Gap of a valence-bond solid of spin 3/2

An infinite chain repeats the sites A, B, of spins 3/2, 3/2. H = Σhᵢ has P(3) on AB and 2P(2) + P(3) on BA, where P(J) projects two neighbours on total spin J. Bound the bulk gap Δ.

All bounds are rounded outwards (lower ones down, upper ones up). The percentage width comes from the printed bounds, as does the percentage after “at least”, which is rounded down.

The ground state Ω has n = 1, 2 spin-½ singlets on AB, BA, which caps J at 2, 1, and is unique by the AKLT argument. With x = Sᵢ·Sᵢ₊₁:
AB: J = 0, 1, 2, 3 has x = −15/4, −11/4, −3/4, 9/4, so h = (4x + 15)(4x + 11)(4x + 3)/5760
BA: J = 0, 1, 2, 3 has x = −15/4, −11/4, −3/4, 9/4, so h = −(4x + 15)(4x + 11)(12x − 31)/1920

Upper bounds. The single mode ΣuᵢSᵢᶻΩ is orthogonal to Ω. Sᵢᶻ raises a bond's total spin J by at most 1, so the bond costs K|uᵢ − uᵢ₊₁|², with K the product of the top J's probability, the mean squared matrix element and the first penalty. Correlations are ⟨SᵢᶻSⱼᶻ⟩ = (Sᵢ+1)(Sⱼ+1)/3 times −n/(n+2) for each bond between.
bond | J: probability | squared element | K | −n/(n+2)
AB | 0: 1/6, 1: 5/12, 2: 5/12 | 2 → 3: 7/20 | 7/48 | −1/3
BA | 0: 3/8, 1: 5/8 | 1 → 2: 2/3 | 5/6 | −1/2
For uᵢ = (−1)ⁱ a cell has energy 47/12 and squared norm 25/3, so Δ ≤ 47/100. Optimizing a plane wave that alters Ω's matrix-product tensors on 1, 2, 3, 4 sites (7, 30, 94, 386 parameters, 0.8 s) gives Δ ≤ 0.326, 0.2929, 0.2904, 0.2900 at a phase per cell of 0. On 3 sites, waves with Sᶻ = 0, 1, 2 give 0.2904, 0.2904, 0.710.

On three sites the penalized spins of the two bonds overlap by 6j symbols. The lowest sectors of h₁ + h₂ with several states in which both bonds can be penalized:
sites | total spin | bond spins | overlaps | least nonzero level
ABA | 3/2 | 3 × 2,3 | [[√35/20,1/20]] | 400E³ − 1600E² + 1929E − 728 = 0, E = 0.8347
ABA | 5/2 | 3 × 2,3 | [[√10/5,1/5]] | 25E³ − 100E² + 104E − 28 = 0, E = 0.4233
ABA | 7/2 | 3 × 2,3 | [[√3/2,1/2]] | 4E² − 16E + 13 = 0, E = (4 − √3)/2
BAB has the same least levels as ABA.
Over all sectors, listed or not, the nonzero levels are at least 0.4232 on ABA and BAB. As H² ≥ Σ(hᵢ + hᵢ₊₁)² − Σhᵢ², and h² is at most its largest weight times h, H² ≥ γH holds with γ, set by BA, equal to 0.4232 + 0.4232 − 2, which is not positive.

A short certificate, checked exactly:
on ABAB, 0.5{h₁,h₂} + {h₁,h₃} + 0.5{h₂,h₃} + 0.2P₁(3) + 2P₂(2) + 0.6P₂(3) + 0.2P₃(3) ≥ 0
on BABA, 0.5{h₁,h₂} + {h₁,h₃} + 0.5{h₂,h₃} + 0.8P₁(2) + 0.1P₁(3) + 0.44P₂(3) + 0.88P₃(2) + 0.14P₃(3) ≥ 0
More distant products are ≥ 0, so adding the translates gives H² ≥ 0.16H, and Δ ≥ 0.16.

Lower bounds. Let εₘ be the least nonzero level of m consecutive terms with open ends. Terms more than 1 apart commute, so their products are ≥ 0, and ‖h‖ ≤ 2. Squaring the block and adding its translates, as Knabe did, then gives Δ ≥ (mεₘ − 2)/(m − 1), which no length below makes positive. Gosset and Mozgunov's weights j(m + 1 − j) on the terms give (28/27)(ε₆ − 3/14) at m = 6. More flexibly, a semidefinite program makes Σᵢⱼhᵢhⱼ/(m − |i − j|) − γΣhᵢ/m + Y⊗1 − 1⊗Y ≥ 0 on the block, where Y acts on the excited states of m − 1 terms, within each total spin. Over all translates Y cancels and only distant products are missing, so H² ≥ γH and Δ ≥ γ.
m | largest matrix | εₘ ≥ | its total spin and sites | Gosset–Mozgunov | unknowns in Y | γ | seconds
2 | 4 | 0.4232 | 5/2, ABA | none | 3 | fails (≈ −0.43) | 0.03
3 | 11 | 0.3931 | 1, BABA | none | 34 | 0.187 | 0.1
4 | 36 | 0.3529 | 5/2, ABABA | none | 371 | 0.2822 | 0.4
5 | 120 | 0.3442 | 2, BABABA | 0.0639 | 4316 | 0.2882 | 23
6 | 426 | 0.3291 | 5/2, ABABABA | 0.119 | – | not run | 1

What mattered at m = 4. Each version of that inequality is limited by a worst block state (uncertified), whose products at distance 0, 1, … add up to about the best γ, in units of its energy. With Y = 0 it has 17, 33, 33, 17% of its energy on successive terms (averaged over degenerate states), whereas Y forces equal shares, on average over where the block starts.
version | % of its energy in the leading parts of h | products by distance | γ
Y = 0 | AB(3): 67, BA(2): 30, BA(3): 3 | 1.3011, −1.3295, 0.1254, 0.0018 | 0.0988
no products beyond distance 1 | AB(3): 66, BA(2): 31, BA(3): 3 | 1.314, −1.325 | none
full | AB(3): 71, BA(2): 28, BA(3): 1 | 1.277, −1.131, 0.131, 0.005 | 0.2822

So 0.2882 ≤ Δ ≤ 0.2900, a width of 0.62% of the upper bound. The bound from the best explicit u above is too high by at least 62%.